Particular solutions in a notched pentagon

The vertices are A(0, 0), B(4, 1), C(2, 2), D(1, 3) and E(0, 2), anticlockwise. Enclose the lowest eigenvalues of the continuum −∇² with hard walls.

Bounds are rounded outwards (lower ones down, upper ones up), and the relative error ε is rounded up.

In polar coordinates about a corner, with θ = 0 on the next side and continuous across the polygon, write [ν] = J_ν(1.95r) sin νθ. If ν is a multiple of 180°/angle, this vanishes on both adjacent sides. The sum u of the terms below solves −∇²u = 1.95²u exactly, and is fitted to be small on the walls. Every fit starts from an accurate finite-element estimate of the level.

corner | angle | terms | r, θ at (1.2, 1.4) | value there
A | 75.96° | 0.77[2.370] − 0.65[4.739] | 1.844, 35.4° | 0.338
B | 40.60° | 1.15[4.433] | 2.828, 18.4° | 0.434
C | 198.43° | 1.64[0.907] + 0.21[1.814] − 0.37[2.721] − 1.16[3.628] − 1.99[4.535] − 1.48[5.443] | 1.000, 81.9° | 1.054
D | 90° | −4.13[2] + 0.66[4] | 1.612, 52.1° | −1.991
E | 135° | 1.96[4/3] + 0.59[8/3] − 1.51[4] + 1.12[16/3] | 1.342, 63.4° | 1.166

side | u at its midpoint, corner by corner | proved bound on its size along the side
AB | 0.3048 − 0.1480 − 0.1577 = −0.0009 | 0.019
BC | −0.2992 + 0.2402 + 0.0547 = −0.0043 | 0.0075
CD | 0.1105 − 0.1485 + 0.0360 = −0.0020 | 0.0099
DE | 0.2258 + 0.0513 − 0.2782 = −0.0011 | 0.0069
EA | 0.0803 + 0.3606 − 0.4406 = 0.0003 | 0.011

On the disc of radius 0.95 about (1.2, 1.4), the angular mean of u is 1.001 J₀(1.95r), whose square integrates to 1.001²π×0.95²(J₀² + J₁²), with J₀ = 0.309 and J₁ = 0.582 at the rim. So ‖u‖ ≥ 1.11. Then ε = (wall maximum)√area/‖u‖ ≤ 0.019√6/1.11 ≤ 0.042, and Moler–Payne puts a level between 1.95²/(1 ± ε), in [3.64, 3.97]. It is λ₁, since finite elements prove λ₂ ≥ 8.20. Longer sums, with the wavenumber refitted, give:

terms | relative error ε | lower | upper | time
16 | 0.0087 | 3.773 | 3.840 | 0.1 s
24 | 0.00063 | 3.8046 | 3.8095 | 0.2 s
32 | 3.2×10⁻⁵ | 3.80689 | 3.80714 | 0.2 s
40 | 8.7×10⁻⁶ | 3.806983 | 3.807050 | 0.3 s
48 | 6.3×10⁻⁷ | 3.8070140 | 3.8070189 | 0.4 s

With one corner left out and all 32 terms placed at the others, ε is 0.056 without C (ν = 0.907), 0.022 without E (ν = 4/3), 0.00076 without A (ν = 2.370), 8.3×10⁻⁵ without B (ν = 4.433) and 8.3×10⁻⁵ without D (ν = 2).

Higher levels are enclosed in the same way, and numbered by finite-element bounds on their neighbours.

level | the one before ≤ | the next ≥ | ε, 48 terms | enclosure
2 | 3.81 | 9.64 | 9.5×10⁻⁷ | 8.266192 to 8.266208
3 | 8.27 | 13.5 | 2.7×10⁻⁶ | 9.740358 to 9.740412
4 | 9.75 | 17.0 | 2.8×10⁻⁶ | 13.732007 to 13.732085